Quantum bond vibrations in a C₂₈H₁₆ skeleton with seven six-membered rings

In a Su–Schrieffer–Heeger model without Coulomb terms, 28 π electrons in all, each of spin ½, move on 28 carbon atoms, bonded along 1–2–3–4–5–6–7–8–9–10–1, 3–8, 6–14–13–12–11–7, 11–18–19–20–21–22–23–24–25–26–27–28–15–16–17–18, 12–15, 16–25, 17–22. The one-electron matrix h has −t on each of the 34 bonds, and each t is the coordinate of its own untruncated oscillator, with the potential (t − 1)²/κ and the quantum ω. In units of an unstrained bond's hopping, κ = 1 and ω = 0.2. Enclose the ground energy E, counted from the free oscillators' zero-point energy.

Bounds are rounded outwards (lower ones down, upper ones up), and both terms of a bond's energy are rounded so as to lower it. The tables' gaps come from the printed numbers.

At t = 1, det(x + h) = (x² − 2)²(x²⁴ − 30x²² + 385x²⁰ − 2780x¹⁸ + 12510x¹⁶ − 36758x¹⁴ + 71950x¹² − 94107x¹⁰ + 81265x⁸ − 44955x⁶ + 15030x⁴ − 2706x² + 196). The occupied Hückel levels are −2.633, −2.386, −2.036, −2.004, −1.716, −1.414, −1.414, −1.321, −1.174, −1.087, −0.913, −0.724, −0.632, −0.452, which before rounding give −39.813. A Lewis structure that doubles 1–10, 2–3, 4–5, 6–14, 7–11, 8–9, 12–13, 15–28, 16–25, 17–22, 18–19, 20–21, 23–24, 26–27, at t = 2, gives E ≤ −14·3 = −42.

At any geometry the electrons' energy is at least −tr|X|, with X = h − μ, and tr|X| ≤ tr(A + XA⁻¹X)/2 for every matrix A > 0. That is quadratic in the t's, so H lies above a set of softened harmonic oscillators. For μ = 0 and a diagonal A, each atom adds −A/2. A bond gains −ct², with c the mean of 1/A on its two atoms, and its ground energy is −c/(1 − κc) + (ω/2)(√(1 − κc) − 1).
A = 2.6, as in McClelland's bound, gives E ≥ −28·1.3 − 34(0.625 + 0.0216) = −58.3844. Better, take A = 2.4 on the 16 atoms with two bonds and 2.8 on the twelve atoms with three bonds:
ten bonds of type 2–2: c = 5/12, 1 − κc = 7/12, energy −0.7143 − 0.0237
twelve bonds of type 2–3: c = 65/168, 1 − κc = 103/168, energy −0.6311 − 0.0217
twelve bonds of type 3–3: c = 5/14, 1 − κc = 9/14, energy −0.5556 − 0.0199
So E ≥ −(16·2.4 + 12·2.8)/2 − 10·0.738 − 12·0.6528 − 12·0.5755 = −58.1196.

From above, relaxing the bonds to t = 1 + κp, with p the bond order, moves the levels to −4.07, −3.74, −3.25, −3.21, −2.73, −2.35, −2.20, −2.13, −1.84, −1.73, −1.44, −1.26, −1.10, −0.85, at an elastic cost of 12.036. From the unrounded levels, that determinant gives E ≤ −51.784, and mixing in states with one phonon and one electron–hole pair gives E ≤ −52.035 (40 ms). The unrounded levels' HOMO–LUMO gap goes from 0.903 to 1.698. The tables give upper minus lower bound relative to the upper bound's gain over Hückel, here 12.222. The choice A = |X|, with μ at the Fermi level, makes the inequality exact at one geometry. At the relaxed one its diagonal is 2.21, 2.15, 2.47, 2.15, 2.16, 2.46, 2.40, 2.45, 2.16, 2.20, 2.39, 2.41, 2.17, 2.15, 2.44, 2.43, 2.43, 2.44, 2.12, 2.22, 2.12, 2.47, 2.15, 2.15, 2.47, 2.12, 2.22, 2.12. The first two rows are worked above, and each later bound is a separate certificate with a full matrix A.
A | E ≥ | gap
a number | −58.3844 | 52%
by number of bonds | −58.1196 | 50%
|X| with every t ≈ 1.58 | −53.294 | 10%
|X| at the relaxed geometry | −52.877 | 6.9%
optimized (10 ms) | −52.852 | 6.7%

At the relaxed geometry the comparison potential touches the true one and is convex, so for classical nuclei that geometry is the global minimum (to 10⁻⁶ in energy). The optimized A leaves frequencies of 0.58 to 0.80 times ω. Against the determinant it loses 1.068, 2.1% of that in the potential's minimum and 97.9% in zero-point energy, while the phonon admixture gains 0.251. Uncertified:
bonds | Hückel p | relaxed t | mean t in the lower bound
1–2 | 0.71 | 1.73 | 1.71
1–10 | 0.62 | 1.59 | 1.59
2–3 | 0.57 | 1.57 | 1.56
3–4 | 0.51 | 1.46 | 1.46
3–8 | 0.54 | 1.58 | 1.56
4–5 | 0.77 | 1.82 | 1.79
5–6 | 0.51 | 1.46 | 1.47
6–7 | 0.55 | 1.60 | 1.57
6–14 | 0.55 | 1.54 | 1.53
7–8 | 0.48 | 1.44 | 1.44
7–11 | 0.53 | 1.53 | 1.52
8–9 | 0.58 | 1.57 | 1.56
9–10 | 0.70 | 1.73 | 1.71
11–12 | 0.58 | 1.63 | 1.60
11–18 | 0.44 | 1.39 | 1.40
12–13 | 0.56 | 1.55 | 1.54
12–15 | 0.44 | 1.38 | 1.39
13–14 | 0.73 | 1.75 | 1.74
15–16 | 0.54 | 1.55 | 1.53
15–28, 18–19 | 0.62 | 1.64 | 1.62
16–17 | 0.52 | 1.47 | 1.48
16–25, 17–22 | 0.53 | 1.56 | 1.54
17–18 | 0.53 | 1.55 | 1.53
19–20, 27–28 | 0.66 | 1.65 | 1.64
20–21, 26–27 | 0.68 | 1.69 | 1.67
21–22, 25–26 | 0.59 | 1.60 | 1.58
22–23, 24–25 | 0.50 | 1.44 | 1.45
23–24 | 0.78 | 1.83 | 1.80

one change | range of relaxed t | E ≥, relaxed A | E ≥, optimized A | E ≤ | gap
ω = 0.03 | as above | −51.948 | −51.948 | −51.825 | 1.0%
ω = 0.3 | as above | −53.423 | −53.370 | −52.142 | 10%
ω = 0.5 | as above | −54.514 | −54.377 | −52.332 | 16%
ω = 1 | as above | −57.244 | −56.761 | −52.710 | 31%
κ = 0.1 | 1.04 to 1.08 | −41.149 | −41.149 | −41.044 | 8.5%
κ = 0.2 | 1.09 to 1.16 | −42.475 | −42.473 | −42.271 | 8.2%
κ = 0.3 | 1.13 to 1.24 | −43.794 | −43.789 | −43.495 | 8.0%
κ = 1.2 | 1.45 to 2.01 | −55.443 | −55.413 | −54.474 | 6.4%
κ = 1.5 | 1.54 to 2.28 | −59.282 | −59.243 | −58.135 | 6.0%